Closing an energy window from both sides: 7 electrons in 8 orbitals of NiF

NiF. It lies along z. We keep 7 electrons in 8 localized ROHF/def2-SVP orbitals of the doublet, and freeze the other 30. Filled in the mean field: 1 = d(Ni), 2 = dyz(Ni), 3 = d′(Ni). Half filled: 4 = dxz(Ni). Empty: 5 = outer hybrid(Ni), 6 = outer hybrid′(Ni), 7 = outer dx²−y²(Ni), 8 = outer dxz(Ni). Outer orbitals lie beyond the valence shells.

H = Σ h_pq E_pq + ½ Σ (pq|rs)(E_pq E_rs − δ_qr E_ps), where E_pq = a_p†a_q + b_p†b_q, and a and b annihilate up and down electrons. Our bounds are for this finite model, defined by these rounded integrals, with h_pq = h_qp, (pq|rs) = (qp|rs) = (rs|pq) and all others zero. Repulsion integrals under 15 were replaced by their mean field. All energies are in millihartree.
h11 = −5703, h22 = −5785, h33 = −5582, h44 = −5825, h55 = −2928, h66 = −2935, h77 = −2871, h88 = −2865, h13 = −39, h15 = −927, h17 = 918, h26 = 1327, h35 = 838, h37 = 990, h48 = 1310, h57 = −4
(11|11) = 954, (11|22) = 879, (11|33) = 848, (11|44) = 926, (11|55) = 604, (11|66) = 607, (11|77) = 665, (11|88) = 646, (22|22) = 971, (22|33) = 897, (22|44) = 906, (22|55) = 604, (22|66) = 657, (22|77) = 653, (22|88) = 633, (33|33) = 907, (33|44) = 867, (33|55) = 588, (33|66) = 621, (33|77) = 656, (33|88) = 610, (44|44) = 990, (44|55) = 610, (44|66) = 621, (44|77) = 654, (44|88) = 676, (55|55) = 532, (55|66) = 499, (55|77) = 483, (55|88) = 506, (66|66) = 543, (66|77) = 509, (66|88) = 503, (77|77) = 570, (77|88) = 517, (88|88) = 555
(12|12) = 40, (13|13) = 39, (14|14) = 23, (15|15) = 73, (17|17) = 82, (23|23) = 21, (24|24) = 37, (26|26) = 143, (34|34) = 38, (35|35) = 60, (37|37) = 91, (47|47) = 15, (48|48) = 146, (56|56) = 23, (57|57) = 21, (58|58) = 21, (67|67) = 23, (68|68) = 22, (78|78) = 25
(11|13) = 19, (11|15) = 166, (11|17) = −166, (11|26) = −218, (11|35) = −131, (11|37) = −167, (11|48) = −228, (11|57) = −25, (22|15) = 153, (22|17) = −155, (22|26) = −246, (22|35) = −146, (22|37) = −169, (22|48) = −223, (33|13) = 19, (33|15) = 144, (33|17) = −148, (33|26) = −217, (33|35) = −142, (33|37) = −166, (33|48) = −212, (33|57) = 19, (44|15) = 167, (44|17) = −161, (44|26) = −227, (44|35) = −141, (44|37) = −170, (44|48) = −254, (55|15) = 64, (55|17) = −66, (55|26) = −90, (55|35) = −60, (55|37) = −72, (55|48) = −92, (66|15) = 71, (66|17) = −75, (66|26) = −100, (66|35) = −67, (66|37) = −73, (66|48) = −102, (77|13) = 31, (77|15) = 76, (77|17) = −81, (77|26) = −114, (77|35) = −66, (77|37) = −86, (77|48) = −114, (88|15) = 75, (88|17) = −72, (88|26) = −105, (88|35) = −66, (88|37) = −83, (88|48) = −105
(12|16) = −16, (12|67) = 16, (13|17) = −18, (13|37) = −15, (15|17) = −63, (15|26) = −80, (15|35) = −53, (15|37) = −52, (15|48) = −89, (17|26) = 79, (17|35) = 42, (17|37) = 67, (17|48) = 88, (24|68) = 19, (26|35) = 77, (26|37) = 94, (26|48) = 119, (34|38) = −16, (34|78) = 17, (35|37) = 60, (35|48) = 73, (37|48) = 85

We want a narrow window on the energy E of the lowest doublet. Is the lower bound or the trial state more at fault? The variational 2-RDM (two-electron reduced density matrix) lower bound, or bootstrap, is a semidefinite program. Its unknowns are the one- and two-body moments (expectation values), and it minimizes ⟨H⟩ under conditions that the true state meets. The moments that it finds, the minimizer, need not be those of any state. They can be taken real, and averaged over spin rotations and the changes of orbitals' signs that leave H unchanged. For an open shell, averaging over rotations makes the program smaller but the bound weaker. We start with the sum rules ⟨N⟩ = 7, ⟨E_pq N⟩ = 7⟨E_pq⟩ and ⟨S²⟩ = ¾, and with ⟨O†O⟩ ≥ 0 for every O that removes two electrons (the P condition), adds two (Q) or moves one (G). At each step we try further conditions, going on to larger ones, up to a limit, if none gains much. We shortlist them by their results, and from that list keep the cheapest that gains at least half as much as the best. We then try some larger trial states, and take the smallest that would gain more than that condition did. As if full CI were out of reach, we allow at most 1999 coefficients.

For orbital 1, say, α1 = a1†a1, β1 = b1†b1, α1′ = 1 − α1, n1 = E11, m1 = 2 − n1, q1 = n1 − 1, S1 is its spin, and s1 and d1 project on single and double occupation. A configuration lists the number of electrons in each orbital. The upper bound comes from a cheap configuration-interaction (CI) trial state, here CI in the configurations 22210000, 21110110, 11211100, 21200101, 12111010, 21111100, 11210110, 20210200 and 12201001, at −21593.302. Its main configurations, with their weights rounded down, are 22210000 98.4%, 21110110 0.26%, 12111010 0.22%, 21111100 0.21%, 21200101 0.19%, 11211100 0.19%. We start from the minimizer's likeliest configuration, and add others, now and later, in order of their gains in perturbation theory. Numbers are computed in floating point unless they are called proved. Proved bounds are rounded outwards. Unproved energies and gains can be off by 1 in their last digit, as we round them so that they add up. Working uses the printed numbers, an expectation value given without working uses the unrounded moments, and a 0 may be a small number rounded.

Step 1. P, Q and G give −21626.576, which leaves a gap of 33.274. We show a few of the moments, rounded, in units of 10⁻⁴. We mostly pick ones that differ a lot from the trial state's, or that a test below depends on.
moment | meaning | trial state | minimizer
d8 | outer dxz(Ni) doubly occupied | 0 | 26
q4 | excess electrons in dxz(Ni) | −35 | 3733
s4 | dxz(Ni) singly occupied | 9965 | 6203
m3n5 | holes in d′(Ni) times electrons in outer hybrid(Ni) | 44 | 151
m3n7 | holes in d′(Ni) times electrons in outer dx²−y²(Ni) | 48 | 156
S4·S8 | spin correlation of dxz(Ni) and outer dxz(Ni) | 0 | −60
E71E84 | electrons from d(Ni) to outer dx²−y²(Ni) and from dxz(Ni) to outer dxz(Ni) | 0 | −751
Against the trial state, the minimizer changes the terms of H that move no electrons by +38.91. Among the others, it saves most on moving two electrons from d(Ni) and dxz(Ni) to outer dx²−y²(Ni) and outer dxz(Ni) (−13.21), then a pair from dxz(Ni) to outer dxz(Ni) (−9.09), then two electrons from d′(Ni) and dxz(Ni) to outer dx²−y²(Ni) and outer dxz(Ni) (−7.25).

Erdahl's T1 condition is ⟨O†O + OO†⟩ ≥ 0 for any sum O of products of three annihilators. The three-body terms cancel. T2 is like T1, but for products of a creator followed by two annihilators. The negative eigenvalues of the whole T1 matrix, over spin orbitals, add up to −1412 in those units, with most weight on products of the orbitals 137 (9%), 135 (8%), 236 (5%) and 136 (5%). Those of T2 add up to −1038, led by 8†38 (6%), 7†17 (6%), 8†48 (5%) and 7†27 (5%).

To find the numbered tests, we scan thousands of simple inequalities at the minimizer, and pick a few that it breaks, favouring short ones with a large estimated gain.

(1) The spin of dxz(Ni) can couple to outer dxz(Ni) only while that holds one electron, and S4·S8 is −¾ in a singlet and ¼ in a triplet. So S4·S8 ≥ −¾ s8.
⟨¾ s8 + S4·S8⟩ = ¾(65) + (−60) = −11.25, which is impossible. The trial state gives 25.9. Mixing in 11.25/37.15 ≈ 30% of the trial state would repair it, so alone it can close at most that much of the gap.

(2) X = α1′ + α3′ − α5 − α7 takes integer values, so X(X − 1) ≥ 0.
⟨½X(X − 1)⟩ = ⟨α5 + α7 + α1′α3′ − α1′α5 − α1′α7 − α3′α5 − α3′α7 + α5α7⟩ = 67 + 71 + 2 − 46 − 44 − 41 − 46 + 2 = −35, which is impossible. The trial state gives 0.

Braces limit O to some orbitals. Three sets in braces give the orbitals for each of O's three factors. Doublet or quartet limits O to that spin.
A condition's cost is its number of Lagrange multipliers: one for an equation or inequality, and r(r + 1)/2 for each spin block with r rows, which makes 6304 for P, Q and G. Its least eigenvalue is that of its matrix at the current minimizer, in the moments' units, with a row for each distinct product of operators. Its gain is the rise in the bound when we add it and solve again.
To search for good orbitals for a type of condition, we estimate the gains of many choices, solve with up to three of the most promising, and list the best. Other candidates may just take the orbitals of a numbered test. In all we solve with 10 conditions, and list 6.
condition | cost | least eigenvalue | gain
(2) alone | 1 | – | 0.061
(1) alone | 1 | – | 0.082
quartet T2 on {3,4,8} | 45 | −10 | 0.181
quartet T1 on {1,2,3,4,6,7,8} | 630 | −18 | 0.328
T2 on {3,5,8}†{5,8}{1,3,4} | 837 | −11 | 0.287
T1 on {2,3,4,6,8} | 875 | −23 | 0.394
We keep quartet T1 on {1,2,3,4,6,7,8}, and the gap falls to 32.946.

We can also lower the upper bound. The trial state has 31 coefficients, one for each spin-adapted configuration, and we try some with more.
trial state | coefficients | fall in energy
the same CI with 12200011 and 22100011 added | 35 | 6.074
CI with at most one singly occupied orbital | 280 | −39.780
CISDT (up to three electrons moved from 22210000) | 984 | 23.305
CI with at most three singly occupied orbitals | 1400 | −6.005
We move to the same CI with 12200011 and 22100011 added, at −21599.376, and the gap falls to 26.872.

Step 2.
moment | meaning | trial state | minimizer
q4 | excess electrons in dxz(Ni) | −49 | 3692
s4 | dxz(Ni) singly occupied | 9951 | 6230
S3·S4 | spin correlation of d′(Ni) and dxz(Ni) | 0 | 41
S4·S8 | spin correlation of dxz(Ni) and outer dxz(Ni) | 0 | −59
E84² | a pair from dxz(Ni) to outer dxz(Ni) | 0 | −613

The negative eigenvalues of T1 add up to −805, led by 135 (6%), 137 (5%), 235 (4%) and 237 (4%). Those of T2 add up to −1045, led by 7†17 (6%), 8†38 (6%), 7†27 (5%) and 8†48 (5%).

(3) Let T = S4 + S8, the spin of dxz(Ni) and outer dxz(Ni), and R = S − T. They must couple to spin ½, so T·S = ½(S² + T² − R²) is 0 if T² = 0, and otherwise has these ranges: T² = ¾, −¼ to ¾; T² = 2, −½ to 1. So T² − T·S ≥ 0.
⟨T·R⟩ = ⟨S1·S4 + S2·S4 + S3·S4 + S4·S5 + S4·S6 + S4·S7 + S1·S8 + S2·S8 + S3·S8 + S5·S8 + S6·S8 + S7·S8⟩ = 7 + 22 + 41 + (−6) + (−8) + 6 + (−3) + 2 + (−14) + 4 + 1 + 2 = 54
With T·S = T² + T·R, ⟨T² − T·S⟩ = ⟨−T·R⟩ = −54, which is impossible. The trial state gives 0.

(4) W = 2 S4·S8 + S3·S8 vanishes unless outer dxz(Ni) has an unpaired electron. If only orbital 4 has one too, W ≥ −3/2, and if only 3 has, W ≥ −¾. If both have, W is ¾ in the quartet and −¾ ± ½√3 in the doublets. So, rounding down, W ≥ −(13/8) s8.
⟨(13/8) s8 + 2 S4·S8 + S3·S8⟩ = (13/8)(64) + 2(−59) + (−14) = −28, which is impossible. The trial state gives 80. So alone it can close at most 28/108 ≈ 26% of the gap.

We solve with 12 conditions, and list 8.
condition | cost | least eigenvalue | gain
(3) alone | 1 | – | 0.090
(4) alone | 1 | – | 0.121
(3) for every choice of orbitals | 28 | – | 0.116
quartet T2 on {3,4,5,8} | 300 | −10 | 0.210
doublet T2 on {1,5,7}†{1,3}{5,7} | 300 | −13 | 0.055
(4) for every choice of orbitals | 336 | – | 0.121
quartet T1 on {1,2,3,4,5,6,7} | 630 | −4.0 | 0.042
T1 on {2,3,4,6,8} | 875 | −22 | 0.231
We keep (4) alone, and the gap falls to 26.751.

trial state | coefficients | fall in energy
the same CI with 22101001, 22010020, 12110020, 02211010, 22011010, 02210020, 02212000 and 12112000 added | 48 | 12.521
CISD (up to two electrons moved from 22210000) | 278 | 15.128
multireference CISD (up to two electrons moved from 22210000, 21110110 or 21111100) | 1172 | 17.884
CISDTQ (up to four electrons moved from 22210000) | 1835 | 18.784
We move to the same CI with 22101001, 22010020, 12110020, 02211010, 22011010, 02210020, 02212000 and 12112000 added, at −21611.897, and the gap falls to 14.230.

Step 3. The unit is now 10⁻⁵.
moment | meaning | trial state | minimizer
q4 | excess electrons in dxz(Ni) | −509 | 37626
s4 | dxz(Ni) singly occupied | 99491 | 61512
m2q4 | holes in dyz(Ni) times excess electrons in dxz(Ni) | −164 | 2781
S4·S8 | spin correlation of dxz(Ni) and outer dxz(Ni) | 0 | −558
E84² | a pair from dxz(Ni) to outer dxz(Ni) | 0 | −5316
Against the trial state, the minimizer changes the terms of H that move no electrons by +29.14. Among the others, it saves most on moving a pair from dxz(Ni) to outer dxz(Ni) (−7.76), then two electrons from dyz(Ni) and dxz(Ni) to outer hybrid′(Ni) and outer dxz(Ni) (−7.49), then two electrons from d(Ni) and dxz(Ni) to outer hybrid(Ni) and outer dxz(Ni) (−6.55).

The negative eigenvalues of T1 add up to −7768, led by 135 (5%), 137 (5%), 147 (5%) and 235 (4%). Those of T2 add up to −8679, led by 7†17 (7%), 7†27 (6%), 7†37 (6%) and 8†38 (4%).

(5) This tests the amplitude for moving two electrons from dyz(Ni) and outer dxz(Ni) to dxz(Ni) and outer hybrid′(Ni) with the T1 operators u = a2b4a6, v = b2a4a6 and w = a2b2a8, writing (u,v) for ⟨u†v + vu†⟩.
(u,u) = ⟨α2β4α6 + α2′β4′α6′⟩ = ⟨α2′ − α2′β4 − α2′α6 + β4α6⟩ = 1972 − 1762 − 809 + 561 = −38, which is already impossible
(v,v) = ⟨β2α4α6 + β2′α4′α6′⟩ = ⟨β2′ − β2′α4 − β2′α6 + α4α6⟩ = 1972 − 1762 − 303 + 515 = 422
(w,w) = ⟨α2β2α8 + α2′β2′α8′⟩ = ⟨α8 + α2′β2′ − α2′α8 − β2′α8⟩ = 568 + 401 − 137 − 144 = 688
(u,v) = ⟨−a2†b4†b2a4⟩ = 160
(u,w) = ⟨a6†b4†b2a8⟩ = 15
(v,w) = ⟨−a4†a6†a8a2⟩ = 465
For O = 3u − 2v + w, (O,O) = 9(−38) + 4(422) + 688 − 12(160) + 6(15) − 4(465) = −1656, which is impossible. The trial state gives 1153.

(6) This tests the amplitude for moving an electron from dxz(Ni) to outer dxz(Ni) with the T2 operators u = b8†a4a8, v = b5†a4a5 and w = b3†a3a8.
(u,u) = ⟨α4α8β8′ + α4′α8′β8⟩ = ⟨β8 + α4α8 − α4β8 − α8β8⟩ = 568 + 0 − 372 − 188 = 8
(v,v) = ⟨α4α5β5′ + α4′α5′β5⟩ = ⟨β5 + α4α5 − α4β5 − α5β5⟩ = 681 + 442 − 545 − 310 = 268
(w,w) = ⟨α3β3′α8 + α3′β3α8′⟩ = ⟨α3′ − α3′β3′ − α3′α8 + β3′α8⟩ = 11714 − 805 − 287 + 208 = 10830
(u,v) = ⟨−a5†b8†b5a8⟩ = 24
(u,w) = ⟨−a3†b8†b3a4⟩ = −515
(v,w) = 0
For O = 20u − 2v + w, (O,O) = 400(8) + 4(268) + 10830 − 80(24) + 40(−515) − 4(0) = −7418, which is impossible. The trial state gives 103710. So alone it can close at most 7418/111128 ≈ 7% of the gap.

We solve with 11 conditions, and list 8.
condition | cost | least eigenvalue | gain
(6) alone | 1 | – | 0.047
(6) with any coefficients | 6 | −19 | 0.048
T1 on {2}{2,4}{6,8} | 24 | −137 | 0.027
quartet T1 on {1,3,4,5,7,8} | 210 | −61 | 0.049
T1 on {2,3,4,6,8} | 875 | −210 | 0.202
quartet T2 on {1,3,5,7,8} | 1275 | −164 | 0.379
T2 on {1,3,5,7}†{5,7}{1,3,5,7} | 1386 | −164 | 0.416
doublet T2 on {3,5,7}†{1,3,4}{5,7,8} | 1485 | −128 | 0.102
We keep quartet T2 on {1,3,5,7,8}, and the gap falls to 13.851.

trial state | coefficients | fall in energy
the same CI with 22012000 and 21210100 added | 51 | 1.631
the same CI with 22012000, 21210100, 11111110, 12211000, 11101111, 22200001, 22110010 and 11201101 added | 89 | 2.990
multireference CISD (up to two electrons moved from 22210000 or 21110110) | 947 | 4.984
multireference CISD (up to two electrons moved from 22210000, 21110110 or 21111100) | 1172 | 5.363
We move to the same CI with 22012000 and 21210100 added, at −21613.528, and the gap falls to 12.220.

Step 4. The unit is now 10⁻⁴.
moment | meaning | trial state | minimizer
q4 | excess electrons in dxz(Ni) | −51 | 3465
s4 | dxz(Ni) singly occupied | 9949 | 6435
m2q4 | holes in dyz(Ni) times excess electrons in dxz(Ni) | −17 | 348
S4·S8 | spin correlation of dxz(Ni) and outer dxz(Ni) | 0 | −55
E84² | a pair from dxz(Ni) to outer dxz(Ni) | 0 | −503

The negative eigenvalues of T1 add up to −738, led by 135 (6%), 137 (5%), 246 (4%) and 148 (4%). Those of T2 add up to −479, led by 8†38 (7%), 8†48 (4%), 8†18 (4%) and 6†16 (4%).

(7) X = β4 + α6 + β8 − α2′ takes integer values, so X(X − 1) ≥ 0.
⟨½X(X − 1)⟩ = ⟨α2′ − α2′β4 − α2′α6 − α2′β8 + β4α6 + β4β8 + α6β8⟩ = 220 − 203 − 81 − 14 + 57 + 0 + 7 = −14, which is impossible. The trial state gives 0.

We can ask that a few orbitals have a positive reduced density matrix, with only the electron numbers and spins that the other orbitals can complete. Its higher moments are new unknowns, shared with any other condition on those orbitals. A density matrix has a row for each allowed state. Higher moments are chosen to make the least eigenvalue as large as possible, even where kept conditions share them.
We solve with 10 conditions, and list 6.
condition | cost | least eigenvalue | gain
(7) alone | 1 | – | 0.048
quartet T1 on {1,3,4,5,7,8} | 210 | −5.2 | 0.021
quartet T2 on {3,4,7,8} | 300 | −2.0 | 0.052
T1 on {2,3,4,6,8} | 875 | −22 | 0.199
density matrix of {1,3,5,7} | 944 | −0.38 | 1.473
T2 on {1,3,5,7}†{5,7}{1,3,5,7} | 1386 | −8.6 | 0.048
We keep the density matrix of {1,3,5,7}, and the gap falls to 10.747.

trial state | coefficients | fall in energy
the same CI with 11111110 and 11101111 added | 79 | 0.691
the same CI with 11111110, 11101111, 12211000 and 10111210 added | 86 | 1.116
CISDT (up to three electrons moved from 22210000) | 984 | 3.079
CISDTQ (up to four electrons moved from 22210000) | 1835 | 4.632
We move to CISDT (up to three electrons moved from 22210000), at −21616.607, and the gap falls to 7.668.

Step 5. The unit is now 10⁻⁵.
moment | meaning | trial state | minimizer
d8 | outer dxz(Ni) doubly occupied | 0 | 177
q4 | excess electrons in dxz(Ni) | −564 | 30747
s4 | dxz(Ni) singly occupied | 99410 | 68092
S4·S8 | spin correlation of dxz(Ni) and outer dxz(Ni) | 0 | −528
E84² | a pair from dxz(Ni) to outer dxz(Ni) | 0 | −4684
Against the trial state, the minimizer changes the terms of H that move no electrons by +18.30. Among the others, it saves most on moving a pair from dxz(Ni) to outer dxz(Ni) (−6.84), then two electrons from d(Ni) and dxz(Ni) to outer hybrid(Ni) and outer dxz(Ni) (−6.41), then two electrons from d(Ni) and dxz(Ni) to outer dx²−y²(Ni) and outer dxz(Ni) (−5.22).

The negative eigenvalues of T1 add up to −6828, led by 145 (6%), 147 (6%), 246 (5%) and 237 (5%). Those of T2 add up to −2833, led by 8†38 (10%), 8†48 (7%), 8†18 (6%) and 6†16 (6%).

(8) This tests the amplitude for moving an electron from dxz(Ni) to outer dxz(Ni) with the T2 operators u = b8†a4a8, v = b5†a3a8 and w = b3†a3a8.
(u,u) = ⟨α4α8β8′ + α4′α8′β8⟩ = ⟨β8 + α4α8 − α4β8 − α8β8⟩ = 534 + 0 − 352 − 177 = 5
(v,v) = ⟨α3β5′α8 + α3′β5α8′⟩ = ⟨α8 + α3′β5 − α3′α8 − β5α8⟩ = 534 + 200 − 259 − 98 = 377
(w,w) = ⟨α3β3′α8 + α3′β3α8′⟩ = ⟨α3′ − α3′β3′ − α3′α8 + β3′α8⟩ = 9832 − 540 − 259 + 188 = 9221
(u,v) = ⟨−a4†b5†b8a3⟩ = −42
(u,w) = ⟨−a3†b8†b3a4⟩ = −457
(v,w) = ⟨b5†b3α3′ − b5†b3α8⟩ = −282 − (−41) = −241
For O = 18u + 2v + w, (O,O) = 324(5) + 4(377) + 9221 + 72(−42) + 36(−457) + 4(−241) = −8091, which is impossible. The trial state gives 96888.

We solve with 14 conditions, and list 8.
condition | cost | least eigenvalue | gain
(8) with any coefficients | 6 | −24 | 0.060
doublet T2 on {4,6,8}†{4,8}{2,6,8} | 561 | −33 | 0.029
quartet T1 on {1,2,3,4,5,6,7} | 630 | −110 | 0.116
T2 on {4,6,8}†{4,8}{2,6,8} | 681 | −33 | 0.037
T1 on {2,3,4,6,8} | 875 | −239 | 0.196
density matrices of {3,4,5,8} and {3,4,7,8} | 1888 | −2.9 | 1.227
T1 on {2,3,4,6,7,8} | 2695 | −246 | 0.268
T2 on {1,4,5,6,8}†{1,4,8}{2,6,8} | 4475 | −35 | 0.042
We keep the density matrices of {3,4,5,8} and {3,4,7,8}, and the gap falls to 6.441.

trial state | coefficients | fall in energy
the same CI with 11101111, 10111210 and 11011120 added | 1008 | 0.500
the same CI with 11101111, 10111210, 11011120, 01112110, 01111120, 11012110, 20100211 and 10201201 added | 1027 | 0.850
multireference CISD (up to two electrons moved from 22210000, 21110110 or 21111100) | 1172 | 0.653
CISDTQ (up to four electrons moved from 22210000) | 1835 | 1.553
We move to CISDTQ (up to four electrons moved from 22210000), at −21618.160, and the gap falls to 4.888.

Step 6. The unit is now 10⁻⁴.
moment | meaning | trial state | minimizer
q4 | excess electrons in dxz(Ni) | −59 | 2882
s4 | dxz(Ni) singly occupied | 9938 | 6999
S1·S2 | spin correlation of d(Ni) and dyz(Ni) | 0 | 25
S2·S4 | spin correlation of dyz(Ni) and dxz(Ni) | 1 | 34
E84² | a pair from dxz(Ni) to outer dxz(Ni) | 0 | −395

The negative eigenvalues of T1 add up to −605, led by 145 (10%), 236 (6%), 147 (6%) and 246 (5%). Those of T2 add up to −203, led by 6†16 (8%), 6†26 (6%), 6†25 (5%) and 6†27 (5%).

(9) Let T = S2 + S6, the spin of dyz(Ni) and outer hybrid′(Ni), and R = S − T. They must couple to spin ½, so T·S = ½(S² + T² − R²) is 0 if T² = 0, and otherwise has these ranges: T² = ¾, −¼ to ¾; T² = 2, −½ to 1. So T² − T·S ≥ 0.
⟨T·R⟩ = ⟨S1·S2 + S2·S3 + S2·S4 + S2·S5 + S2·S7 + S2·S8 + S1·S6 + S3·S6 + S4·S6 + S5·S6 + S6·S7 + S6·S8⟩ = 25 + 7 + 34 + (−10) + (−1) + 2 + (−13) + (−2) + (−8) + 4 + 3 + 1 = 42
With T·S = T² + T·R, ⟨T² − T·S⟩ = ⟨−T·R⟩ = −42, which is impossible. The trial state gives 0.

We solve with 8 conditions, and list 6.
condition | cost | least eigenvalue | gain
(9) for every choice of orbitals | 28 | – | 0.098
density matrix of {2,4,6,8} | 944 | −0.41 | 0.712
quartet T1 | 1596 | −14 | 0.148
T2 on {5,6,8}†{1,2,4}{6,7,8} | 1863 | −1.0 | 0.003
T1 on {2,3,4,6,7,8} | 2695 | −24 | 0.172
doublet T2 on {5,6,7,8}†{1,2,3,4}{5,6,7,8} | 8256 | −1.3 | 0.003
We keep the density matrix of {2,4,6,8}, and the gap falls to 4.176.

trial state | coefficients | fall in energy
the same CI with 10101211, 01102111 and 11001121 added | 1850 | 0.072
the same CI with 10101211, 01102111, 11001121, 01012120, 01101121, 11002111, 10011220 and 00112210 added | 1866 | 0.148
The condition gained more, so the trial state stays.

We stop here, at our limit of six steps.

T2′ extends T2 by letting each of its two squares add its own single annihilators, on any of the same orbitals, to O.
These six additions cost 5682. Leaving out each addition in turn would lose 0.275, 0.000, 0.000, 1.470, 1.272 and 0.712. So quartet T2 on {1,3,5,7,8}, for one, could now be dropped. For comparison, with the last trial state, P, Q and G would leave 6.413 with all of T1 at a cost of 15792, or 1.090 with all of T2′ at a cost of 164856.

For the member of the multiplet with Sz = S, which S₊ annihilates, instead of the average over rotations, P, Q and G alone would cost 18200 and leave an energy gap of 3.212.

For the conditions that we kept, the Lagrange multipliers write H as a constant plus terms with nonnegative expectation values (a sum-of-squares certificate, too long to print). Rounding them and the trial state, checking in exact arithmetic and rounding the result outwards proves −21622.337 ≤ E ≤ −21618.159.
Evaluating the certificate in the trial state shows where the remaining gap is, rounded so as to add up: 1.204 in P, 0.248 in Q, 1.368 in G, 0.175 in quartet T1 on {1,2,3,4,6,7,8}, 0.226 in the density matrix of {1,3,5,7}, 0.526 in the density matrices of {3,4,5,8} and {3,4,7,8} and 0.429 in the density matrix of {2,4,6,8}. The other conditions have under 0.001 each. Full CI, which is affordable here, gives −21618.372, so 0.212 of the gap is the trial state's own error.